Is the CCSD density matrix that of any state? Singlet dibromocarbene (CBr₂) with C–Br1 at 3.8 Å, (6e, 6o)

The model geometry, chosen for the singlet, is C2v, with these bond lengths in Å: each C–Br 1.88. Angle: Br1–C–Br2 110°. From there C–Br1 is set to 3.8 Å, the pieces moving rigidly. H is the Coulomb Hamiltonian of 6 electrons in the 6 natural orbitals of a ¹A′ CASSCF/cc-pVDZ solution, with 35 inner orbitals (25 a′, 10 a″) kept full. This finite model is defined by its integrals in double precision, and its lower bounds say nothing about the continuum.

Orbitals (Cs labels; main atomic weights):
1 (a′): σ(C–Br2); Br2 4p 53%, C 2s 30%
2 (a′): on C; C 2s 61%, C 2p 30%
3 (a′): σ(C–Br1); Br1 4p 53%, C 2p 45%
4 (a′): σ*(C–Br1); C 2p 50%, Br1 4p 48%
5 (a″): C 2pπ
6 (a′): σ*(C–Br2); C 2p 49%, Br2 4p 36%

The determinant Φ with occupations |222000⟩ lies at −5182.3225 hartree. E is H's lowest singlet eigenvalue, in millihartree (mEh) from there, and −E will be called the correlation energy. Which positivity conditions do the CCSD moments break, and does that take the CCSD energy below E?

Energy bounds are rounded outwards (lower ones down, upper ones up), and the Hartree–Fock, MP2, CCSD and CCSD(T) energies towards E. The bounds' gaps, and the percentages that follow, come from the printed numbers.

⟨H⟩ is linear in the one- and two-electron density matrices (the moments), so its minimum under conditions that every state obeys is a lower bound, here certified in interval arithmetic. The minimizing moments are called the optimum. With annihilators a, occupations n = a†a and their total N, ⟨B†B⟩ ≥ 0 for any linear combination B of monomials aa (D), a†a† (Q) or a†a (G). For aaa (T1) or a†aa (T2), the three-electron terms cancel in ⟨B†B + BB†⟩ ≥ 0. The moments are spin-invariant, and obey the sum rules ⟨X(N − 6)⟩ = ⟨XS_z⟩ = 0 for X = 1 or a†a.

Full CI (100 ¹A′ functions) gives a state Ψ with the leading weights |222000⟩ 0.577, |220200⟩ 0.376, |202020⟩ 0.014, |200220⟩ 0.0092, |022002⟩ 0.0046, |020202⟩ 0.0031. Ψ proves E ≤ −190.499 and is numerically exact, so a lower bound's gap to that is its own slack. MP2, CCSD (iterated from the CISD amplitudes) and CCSD(T) are floating-point values for the same H, on the restricted Hartree–Fock solution that Φ relaxes to. Its HOMO–LUMO gap is 0.18 hartree. In mEh from Φ, it lies at −17.823, MP2 at −123.890, CCSD at −189.549 and CCSD(T) at −196.107.

The CCSD moments are symmetrized matrix elements between its left (Λ) and right states. They obey the sum rules and give its energy, but since the two states differ, squares need not be positive. Like the optima, they are uncertified. In this selection, n with no arrow counts both spins, and S is an orbital's spin.
rounded mean of | Ψ | CCSD | DQG+T1+T2 | DQG
n₁ | 1.974 | 1.973 | 1.974 | 1.963
n₂ | 1.935 | 1.936 | 1.934 | 1.920
n₃ | 1.211 | 1.192 | 1.212 | 1.235
n₄ | 0.789 | 0.808 | 0.788 | 0.768
n₅ | 0.055 | 0.054 | 0.055 | 0.070
n₆ | 0.036 | 0.037 | 0.037 | 0.045
a†₄↑a†₄↓a₃↓a₃↑ | −0.487 | −0.489 | −0.486 | −0.479
a†₅↑a†₅↓a₂↓a₂↑ | −0.152 | −0.151 | −0.153 | −0.167
a†₆↑a†₆↓a₁↓a₁↑ | −0.088 | −0.090 | −0.088 | −0.108
S₁·S₂ | −0.005 | −0.005 | −0.005 | −0.004

An eigenvalue is the least value of a condition's mean square over B with coefficients of norm 1. For the CCSD moments:
condition | eigenvalue | its operator B
D | −0.0010 | 0.53 a₄↓a₃↑ − 0.53 a₄↑a₃↓ + 0.44 a₄↓a₄↑ + 0.38 a₃↓a₃↑ − 0.25 a₅↓a₅↑ + …
Q | −0.0013 | 0.52 a†₂↑a†₃↓ − 0.52 a†₂↓a†₃↑ − 0.37 a†₃↑a†₄↓ + 0.37 a†₃↓a†₄↑ + 0.29 a†₃↑a†₃↓ + …
G | −0.0032 | 0.45 a†₁↑a₆↑ + 0.45 a†₁↓a₆↓ + 0.34 a†₂↑a₆↑ + 0.34 a†₂↓a₆↓ + 0.31 a†₃↑a₄↑ + …
T1 | −0.0016 | 0.69 a₆↑a₄↑a₁↓ − 0.62 a₆↓a₄↑a₁↑ + 0.19 a₆↑a₄↑a₂↓ − 0.17 a₆↓a₄↑a₂↑ + 0.12 a₆↑a₄↓a₃↑ + …
T2 | −0.014 | 0.59 a†₃↓a₄↓a₄↑ − 0.45 n₄↓a₃↑ − 0.44 n₄↑a₃↑ + 0.33 n₃↓a₃↑ − 0.17 n₅↑a₃↑ + …

CCSD violates D, for example on orbitals 4 [σ*(C–Br1)] and 5 [C 2pπ]. For B = a₅↑a₄↑, B†B = n₄↑n₅↑ has the mean 0.0106 in Ψ, but −0.0006 in CCSD.

CCSD violates Q, for example on orbitals 2 [on C] and 3 [σ(C–Br1)]. For B = a†₂↑a†₃↑, B†B = (1−n₂↑)(1−n₃↑) = 1 − n₂↑ − n₃↑ + n₂↑n₃↑ has the mean 0.0127 in Ψ, but −0.0008 in CCSD.

CCSD violates G, for example on orbitals 2 [on C] and 4 [σ*(C–Br1)]. For B = a†₂↑a₄↑, B†B = (1−n₂↑)n₄↑ = n₄↑ − n₂↑n₄↑ has the mean 0.0128 in Ψ, but −0.0007 in CCSD.

CCSD violates T1, for example on orbitals 1 [σ(C–Br2)], 3 [σ(C–Br1)] and 4 [σ*(C–Br1)]. Take B₁ = a₄↓a₃↑a₁↑ and B₂ = a₄↑a₃↓a₁↑ (braces are anticommutators).
rounded mean of | Ψ | CCSD
{B₁†, B₁} = n₁↑n₃↑n₄↓ + (1−n₁↑)(1−n₃↑)(1−n₄↓) = 1 − n₁↑ − n₃↑ − n₄↓ + n₁↑n₃↑ + n₁↑n₄↓ + n₃↑n₄↓ | 0.00031 | 0.00049
{B₂†, B₂} = n₁↑n₃↓n₄↑ + (1−n₁↑)(1−n₃↓)(1−n₄↑) | 0.00117 | 0.00034
{B₁†, B₂} = [n₁↑ + (1−n₁↑)]a†₃↑a†₄↓a₄↑a₃↓ = a†₃↑a†₄↓a₄↑a₃↓ | 0.00038 | 0.00078
In the last column the cross term's size exceeds the Cauchy–Schwarz limit √(0.00049×0.00034) = 0.00041. For B = B₁ − B₂, ⟨B†B + BB†⟩ = 0.00049 + 0.00034 − 2×0.00078 = −0.00073, against 0.00072 in Ψ.

CCSD violates T2, for example on orbitals 2 [on C], 3 [σ(C–Br1)] and 4 [σ*(C–Br1)]. Take B₁ = a†₃↓a₄↓a₄↑, B₂ = n₂↑a₃↑ and B₃ = n₄↑a₃↑, with {B₁†, B₂} = 0.
rounded mean of | Ψ | CCSD
{B₁†, B₁} = (1−n₃↓)n₄↑n₄↓ + n₃↓(1−n₄↑)(1−n₄↓) = n₃↓ − n₃↓n₄↑ − n₃↓n₄↓ + n₄↑n₄↓ | 0.9965 | 0.9967
{B₂†, B₂} = n₂↑n₃↑ + n₂↑(1−n₃↑) | 0.9676 | 0.9681
{B₃†, B₃} = n₃↑n₄↑ + (1−n₃↑)n₄↑ | 0.3947 | 0.4041
{B₁†, B₃} = a†₄↑a₄↑a₃↑a†₄↑a†₄↓a₃↓ = −a†₄↑a†₄↓a₃↓a₃↑ | 0.4868 | 0.4889
{B₂†, B₃} = n₂↑n₃↑n₄↑ + n₂↑(1−n₃↑)n₄↑ = n₂↑n₄↑ | 0.3818 | 0.4048
For B = 4B₁ + 3B₂ − 8B₃, the last column gives ⟨B†B + BB†⟩ = 16×0.9967 + 9×0.9681 + 64×0.4041 − 64×0.4889 − 48×0.4048 = −0.1975, against 0.4316 in Ψ.

The lower bounds L are:
conditions | L | gap over −E | seconds
DQ | −354.763 | 86% | 0.04
DQG | −198.993 | 4.5% | 0.08
DQG+T1 | −193.174 | 1.4% | 0.1
DQG+T1+T2 | −190.630 | 0.069% | 0.7
Each comes with an identity ⟨H⟩ − L = a sum of squares, which holds for any moments that obey the sum rules. Split by condition, the certificates found give, in mEh:
certificate | moments | D | Q | G | T1 | T2 | rounding | ⟨H⟩ − L
DQ | Ψ | 82.550 | 81.713 | – | – | – | 0.001 | 164.264
DQ | CCSD | 81.698 | 83.516 | – | – | – | 0.000 | 165.214
DQG | Ψ | 0.722 | 2.009 | 5.762 | – | – | 0.001 | 8.494
DQG | CCSD | 0.521 | 1.977 | 6.946 | – | – | 0.000 | 9.444
DQG+T1 | Ψ | 0.035 | 0.397 | 0.831 | 1.410 | – | 0.002 | 2.675
DQG+T1 | CCSD | 0.099 | 0.390 | 1.496 | 1.641 | – | −0.001 | 3.625
DQG+T1+T2 | Ψ | 0.006 | 0.007 | 0.016 | 0.004 | 0.099 | −0.001 | 0.131
DQG+T1+T2 | CCSD | 0.044 | 0.083 | 0.294 | 0.001 | 0.659 | 0.000 | 1.081

CCSD is at least 0.950 mEh above E (about 0.50% of −E), although no state has its moments. DQG+T1 already shows that CCSD(T) is below E, and DQG+T1+T2 puts it at least 5.477 mEh below (about 2.9% of −E). MP2 is at least 66.609 mEh above E (about 35% of −E).